A Delsarte–Yudin test of orthogonal simplices with 5 and 5 vertices as a ground state of 1/r on S⁷

N = 10 classical particles lie on the unit sphere in ℝ⁸, and r is the chord between two. The energy E sums 1/r over all 45 pairs, and E₀ is its minimum. The candidate is the vertices of regular simplices of 5 and 5 points, centred at 0 in mutually orthogonal subspaces.

Bounds are rounded outwards (lower ones down, upper ones up). Unlike other decimals, differences from a bound (also as percentages) use its printed value.

The simplices contain 20 pairs with inner product −1/4, and the other 25 pairs are orthogonal.

With t = x·y = 1 − r²/2, a pair has f(t) = 1/(2 − 2t)^(1/2). The zonal polynomials of S⁷ are P₁ = t, P₂ = (8t² − 1)/7, P₃ = (10t³ − 3t)/7, … Decimals are calculated from unrounded values, and then rounded.
t | partners n | f | P₂ | P₃
−1/4 | 4 | 0.6324555 | −1/14 | 19/224
0 | 5 | 0.7071068 | −1/7 | 0
So E/N = ½ Σ n f = 3.032678. The candidate's structure factors S_k = 1 + Σ n P_k are S₁ = 0, S₂ = 0, S₃ = 75/56, so it's a 2-design. Any configuration's S_k are sums of squares, and for h = Σ c_k P_k,
2E/N = 10c₀ − h(1) + Σ n (f − h) + Σ_(k≥1) c_k S_k.
A bound needs h ≤ f and c₁, c₂, … ≥ 0.

Interpolating f at its own −1/4, −1/4, 0, 0 gives Newton coefficients 0.6324555, 0.2529822, 0.1824911, 0.1492098, and h = 0.7392438 + 0.3983163 P₁ + 0.224959 P₂ + 0.1044468 P₃. It proves E₀/N ≥ 2.96273, and misses the candidate by (c₃S₃)/2 ≈ 0.0699.

In an ideal 2-design, the 9 partners would have Σt = −1, Σt² = 1/4. Radau quadrature puts them at −1 and the root of 32t + 3, with weights 0.17, 8.83. The divided differences of f at −1, −3/32, −3/32 are
order 0: 0.5, 0.6761234, 0.6761234
order 1: 0.1943431, 0.309085
order 2: 0.1266118
Newton's products expand as
t + 1 = 1 + P₁
(t + 1)(t + 3/32) = 7/32 + (35/32) P₁ + (7/8) P₂
So h = 0.7220394 + 0.3328247 P₁ + 0.1107853 P₂. The slack f − h = (t + 1)(t + 3/32)² f⁽³⁾(ξ)/6 is nonnegative, like every derivative of f. Hence E₀/N ≥ (10c₀ − h(1))/2 ≈ (10 × 0.7220394 − 1.165649)/2, and
3.02737 ≤ E₀/N ≤ 3.03268.

These bounds differ by 0.00531, which is 1.5% of the 0.354 saved over random positions. Of the slack, 57.9% comes from t = −1/4 and 42.1% from t = 0. The best of 100 numerical descents has the candidate's energy, to 0.01% of the gap, so its optimality is left open here.

Lower degrees give 3.018 (degree 1, contacts at −0.111).